Free energy of the six-state Potts ferromagnet on the square–octagon lattice

The infinite square–octagon lattice has sites A, B, C and D in each cell (x,y). The bonds are A–B, A–C, A–D(0,−1), B–C(−1,0), B–D, C–D and their translates, where a bare letter means cell 0. Each site has one of the colours a, b, c, d, e, f, and δᵢⱼ is 1 for equal colours and 0 otherwise. The Boltzmann weight has a factor 4^δᵢⱼ for each bond. Z sums these weights on a box of N sites with free boundaries. Bound p = lim (ln Z)/N, which is −βf per site.

Bounds are rounded outwards (lower ones down, upper ones up). Gaps and percentages come from the printed numbers.

Give the states a, b, c, d, e, f independent probabilities (1/35, 1/35, 1/35, 1/35, 1/35, 6/7) on every site. By Gibbs–Bogoliubov, p is at least any state's entropy plus its mean log weight, here 0.6400 + 1.1082 ln 4, so p ≥ 2.1762.

Order the sites by y, then x, then letter, and write the weight as a product of one factor W per site, which depends on that site and on a few earlier ones, its shield. Summing over the last site turns its W into a number R(shield), and so on backwards, so each site multiplies Z by between min R and max R. Moving a positive factor from some sites in one W to their translates in another leaves p unchanged, and can make R more even. Each site is numbered 0, and its shield 1, 2, … is the first k of its list, but always includes those before the semicolon, with which it interacts.
A: D(0,−1); C(−1,0), D(1,−1), D(−1,0), D(2,−1), D(3,−1), D(−2,0)
B: A, C(−1,0); D(1,−1), D(−1,0), D(2,−1), D(−2,0), D(3,−1)
C: A; B, D(1,−1), D(2,−1), D(−1,0), D(3,−1), D(−2,0)
D: C, B; D(−1,0), D(−2,0), D(1,−1), D(2,−1), D(−3,0)
Shield states are listed up to permuting the colours.

With nothing moved, only the sites that interact with site 0 matter.
A: W = 4^δ₀₁, and R = 4 + 5 = 9 always.
B: W = 4^(δ₀₁ + δ₀₂), so R(aa) = 16 + 5 = 21, R(ab) = 2×4 + 4 = 12.
C: W = 4^δ₀₁, and R = 4 + 5 = 9 always.
D: W = 4^(δ₀₁ + δ₀₂), so R(aa) = 16 + 5 = 21, R(ab) = 2×4 + 4 = 12.
Hence 9 × 12 × 9 × 12 ≤ e^(4p) ≤ 9 × 21 × 9 × 21, and 2.341 ≤ p ≤ 2.621.

At k = 2, move factors from 1,2 of B to 0,2 of A; 1,2 of C to 1,0 of B and 1,2 of D to 0,2 of C.
A: W = 4^δ₀₁ · (15/8)^δ₀₂, so R(aa) = 15/2 + 5 = 25/2, R(ab) = 4 + 15/8 + 4 = 79/8.
B: W = 4^(δ₀₁ + δ₀₂) · (8/15)^δ₁₂ · (11/9)^δ₀₁, so R(aa) = 1408/135 + 5×8/15 = 1768/135, R(ab) = 44/9 + 4 + 4 = 116/9.
C: W = 4^δ₀₁ · (9/11)^δ₁₂ · (7/4)^δ₀₂, so R(aa) = 63/11 + 5×9/11 = 108/11, R(ab) = 4 + 7/4 + 4 = 39/4.
D: W = 4^(δ₀₁ + δ₀₂) · (4/7)^δ₁₂, and R = 64/7 + 5×4/7 = 12 always.
Hence 79/8 × 116/9 × 39/4 × 12 ≤ e^(4p) ≤ 25/2 × 1768/135 × 108/11 × 12, and 2.402 ≤ p ≤ 2.467.

At k = 3, move factors from 1,2 of A to 3,0 of C; 1,3 of A to 3,0 of D; 1,2 of B to 0,2 of A; 1,3 of C to 0,3 of A; 1,2 of C to 1,0 of B; 2,3 of C to 0,3 of B and 1,2 of D to 0,2 of C.
A: W = 4^δ₀₁ · (11/14)^δ₁₂ · (34/35)^δ₁₃ · (21/11)^δ₀₂ · (23/21)^δ₀₃, so R(aaa) = 6.384 + 5×0.763 ≈ 10.20, R(aab) = 6.0000 + 0.8605 + 4×0.7857 ≈ 10.00, R(aba) = 4.2558 + 1.8545 + 4×0.9714 ≈ 9.996, R(abb) = 4.00 + 2.09 + 4 = 10.09, R(abc) = 4.000 + 1.909 + 1.095 + 3 ≈ 10.00.
B: W = 4^(δ₀₁ + δ₀₂) · (11/21)^δ₁₂ · (26/21)^δ₀₁ · (46/45)^δ₀₃, so R(aaa) = 10.607 + 5×0.524 ≈ 13.23, R(aab) = 10.376 + 0.535 + 4×0.524 ≈ 13.01, R(aba) = 5.06 + 4.00 + 4 = 13.06, R(abb) = 4.95 + 4.09 + 4 = 13.04, R(abc) = 4.95 + 4.00 + 1.02 + 3 = 12.97.
C: W = 4^δ₀₁ · (14/11)^δ₀₃ · (21/23)^δ₁₃ · (21/26)^δ₁₂ · (45/46)^δ₂₃ · (7/4)^δ₀₂, so R(aaa) = 6.43 + 5×0.72 = 10.03, R(aab) = 5.6538 + 1.0280 + 4×0.8077 ≈ 9.913, R(aba) = 4.648 + 1.598 + 4×0.913 = 9.898, R(abb) = 3.913 + 2.179 + 4×0.978 ≈ 10.00, R(abc) = 4.00 + 1.75 + 1.27 + 3 = 10.02.
D: W = 4^(δ₀₁ + δ₀₂) · (35/34)^δ₀₃ · (4/7)^δ₁₂, so R(aaa) = 160/17 + 5×4/7 = 1460/119, R(aab) = 64/7 + 10/17 + 4×4/7 = 1430/119, R(aba) = R(abb) = 70/17 + 4 + 4 = 206/17, R(abc) = 2×4 + 35/34 + 3 = 409/34.
Hence, rounding outwards, 9.996 × 12.97 × 9.898 × 1430/119 ≤ e^(4p) ≤ 10.20 × 13.23 × 10.04 × 1460/119, and 2.410 ≤ p ≤ 2.430.

Next, arbitrary moved factors are optimized for each side separately, the lower one by a local search. The upper bound is then the Markov entropy decomposition, which replaces the entropy per site by that of a site given its shield. Gaps are relative to Δ = p − 2.1383, the gain over uniformly random states, which is 0.277 at the midpoint of the best bounds.
k | shield states | p ≥ | p ≤ | gap/Δ | time
1 | 6 | 2.341 | 2.621 | 101% | 0.2 s
2 | 8 | 2.403 | 2.465 | 22% | 0.2 s
3 | 20 | 2.4133 | 2.4215 | 3.0% | 0.3 s
4 | 60 | 2.4142 | 2.4195 | 1.9% | 0.5 s
5 | 208 | 2.41512 | 2.41593 | 0.29% | 1 s
6 | 812 | 2.41522 | 2.41565 | 0.16% | 7 s
7 | 3,504 | 2.415296 | 2.415381 | 0.031% | 18 s

The Bethe approximation, 2.4000, lies 5.5% of Δ below the best lower bound. At k = 5, the upper bound is 2.621 with nothing moved, no better with one-site factors, 2.41790 with pairs, 2.41595 with triples and 2.41593 with four-site factors, as with all factors.

The local distribution that attains the k = 7 upper bound has, uncertified, ⟨δᵢⱼ⟩ = 0.482, against 0.739 in the product state. With the weight 4^(δᵢⱼ) changed to w^(δᵢⱼ), w = 200/51 gives p ≤ 2.401182 and w = 102/25 gives p ≤ 2.429791. As p is convex in ln w, with slope (3/2)⟨δᵢⱼ⟩, chords to p ≥ 2.415296 prove 0.475 ≤ ⟨δᵢⱼ⟩ ≤ 0.488, averaged over bonds. For the entropy s = p − (3/2)⟨δᵢⱼ⟩ ln(4) that means 1.400 ≤ s ≤ 1.428, out of ln 6 = 1.792.